Casimir inequalities for the spin-3/2 Heisenberg J₁–J₂ chain

Each site n ∈ ℤ has a spin Sₙ of length 3/2 (ħ = 1), and

H = Σₙ [Sₙ·Sₙ₊₁ + 2 Sₙ·Sₙ₊₂].

Bound the ground-state energy per site, e, in exact rationals by adding angular momenta.

Bounds and percentage ranges are rounded outwards (lower ends down, upper ends up). The gap and percentages come from the printed bounds.

Averaged over n, let x = ⟨Sₙ·Sₙ₊₁⟩ and y = ⟨Sₙ·Sₙ₊₂⟩, so that e = x + 2y. A block here is two groups of spins, with one coupling inside each and one between them. The pairs in a group of total length A add up to [A(A + 1) − Σs(s + 1)]/2, and groups of lengths A ≥ B have a scalar product in [−B(A + 1), AB]. A block's lowest level is a linear inequality on the means, and a linear program combines these.

Single bonds give x ≥ −15/4 and y ≥ −15/4, so e ≥ −15/4 − 15/2 = −45/4 = −11.25.

Blocks of three spins:
- With S₁ + S₃ of length 0, 1, 2 or 3, 2 S₂·(S₁ + S₃) + 5 S₁·S₃ is at least 0 − 75/4 = −75/4, −5 − 55/4 = −75/4, −9 − 15/4 = −51/4 or −12 + 45/4 = −3/4, so 4x + 5y ≥ −75/4 (the last optimum had −135/4).
- S₃·(S₁ + S₅) ≥ −3/2×(3 + 1), so y ≥ −3 (was −15/4).
Then e = (1/4)(4x + 5y) + (3/4)y ≥ −75/16 − 9/4 = −111/16 = −6.9375. An optimal point is x = −15/16, y = −3.

Blocks of four spins:
- With S₂ + S₃ of length 0, 1, 2 or 3, (S₁ + S₄)·(S₂ + S₃) + 2 S₂·S₃ is at least 0 − 15/2 = −15/2, −4 − 11/2 = −19/2, −8 − 3/2 = −19/2 or −12 + 9/2 = −15/2, so 2x + y ≥ −19/4 (was −39/8).
Then e = (1/2)(2x + y) + (3/2)y ≥ −19/8 − 9/2 = −55/8 = −6.875. An optimal point is x = −7/8, y = −3. Such blocks of five or six gain nothing in x and y alone.

Bring in the uncoupled p = ⟨Sₙ·Sₙ₊₃⟩ and q = ⟨Sₙ·Sₙ₊₄⟩, which must cancel in the end:
- With S₁ + S₂ + S₄ + S₅ of length 0, 1, 2, 3, 4, 5 or 6, 8 S₃·(S₁ + S₂ + S₄ + S₅) + 3 (S₁·S₂ + S₁·S₄ + S₁·S₅ + S₂·S₄ + S₂·S₅ + S₄·S₅) is at least −45/2, −79/2, −99/2, −105/2, −105/2, −99/2 or −87/2, so 22x + 19y + 6p + 3q ≥ −105/2.
- With S₁ + S₂ of length 0, 1, 2 or 3, −2 S₅·(S₁ + S₂) + S₁·S₂ is at least 0 − 15/4 = −15/4, −3 − 11/4 = −23/4, −6 − 3/4 = −27/4 or −9 + 9/4 = −27/4, so x − 2p − 2q ≥ −27/4.
- With S₁ + S₅ of length 0, 1, 2 or 3, 2 S₃·(S₁ + S₅) + S₁·S₅ is at least 0 − 15/4 = −15/4, −5 − 11/4 = −31/4, −9 − 3/4 = −39/4 or −12 + 9/4 = −39/4, so 4y + q ≥ −39/4.
Then e = (1/25)(22x + 19y + 6p + 3q) + (3/25)(x − 2p − 2q) + (19/25)y + (3/25)(4y + q) ≥ −21/10 − 81/100 − 57/25 − 117/100 = −159/25 = −6.36. An optimal point is x = −9/25, y = −3, p = 189/200, q = 9/4.

All two-group blocks of up to six among seven consecutive spins, with 6 unknowns, stay at −159/25. The uncoupled p and q were picked with hindsight, by trying subsets of the means in this program's certificate.

From above, take products of blocks in which two groups at full length are coupled to their least total spin. The projection theorem gives the moments, and a bond between blocks has their product. Periods of 1, 2, 3, 4 and 6 sites were searched.
- Single spins, repeated every four sites: point S₁, S₄ up and S₂, S₃ down. Then x = (−2×9/4 + 2×9/4)/4 = 0 and y = −9/4, so e ≤ −9/2 = −4.5.
- Pairs: nothing lower was found.
- Up to four spins: nothing lower was found.

Numerically, locally translation-invariant density matrices on 5 spins certify e ≥ −6.120 (0.5 s), and a matrix-product state of bond dimension 32 certifies e ≤ −5.722 (0.9 s). The gap between the rational bounds −159/25 and −9/2 is 1.86, about 33% of |e| ≈ 5.722. By the numerical bounds, the rational lower bound's own error is 12 to 35% of that gap.

The matrix-product state has x = −0.190, y = −2.766, p = 0.380 and q = 1.745 (uncertified). Its excess over −159/25, which includes its own error, is the sum of each inequality's slack times its multiplier:

inequality | slack | multiplier | product
22x + 19y + 6p + 3q ≥ −105/2 | 3.281 | 1/25 | 0.131
x − 2p − 2q ≥ −27/4 | 2.310 | 3/25 | 0.277
y ≥ −3 | 0.234 | 19/25 | 0.178
4y + q ≥ −39/4 | 0.431 | 3/25 | 0.052

These products, from the rounded means, add up to 0.638.

With coupling J on the y bonds, e = x + Jy. Keep to coupled pairs. Other blocks then matter too:
- S₂·(S₁ + S₃) ≥ −3/2×(3 + 1), so x ≥ −3.
- With S₁ + S₃ of length 0, 1, 2 or 3, 2 S₂·(S₁ + S₃) + S₁·S₃ is at least 0 − 15/4 = −15/4, −5 − 11/4 = −31/4, −9 − 3/4 = −39/4 or −12 + 9/4 = −39/4, so 4x + y ≥ −39/4.

J | optimal x, y | e ≥
0 to 1/4 | −3, 9/4 | −3 + (9/4)J
1/4 to 1/2 | −5/2, 1/4 | −5/2 + (1/4)J
1/2 to 4 | −7/8, −3 | −7/8 − 3J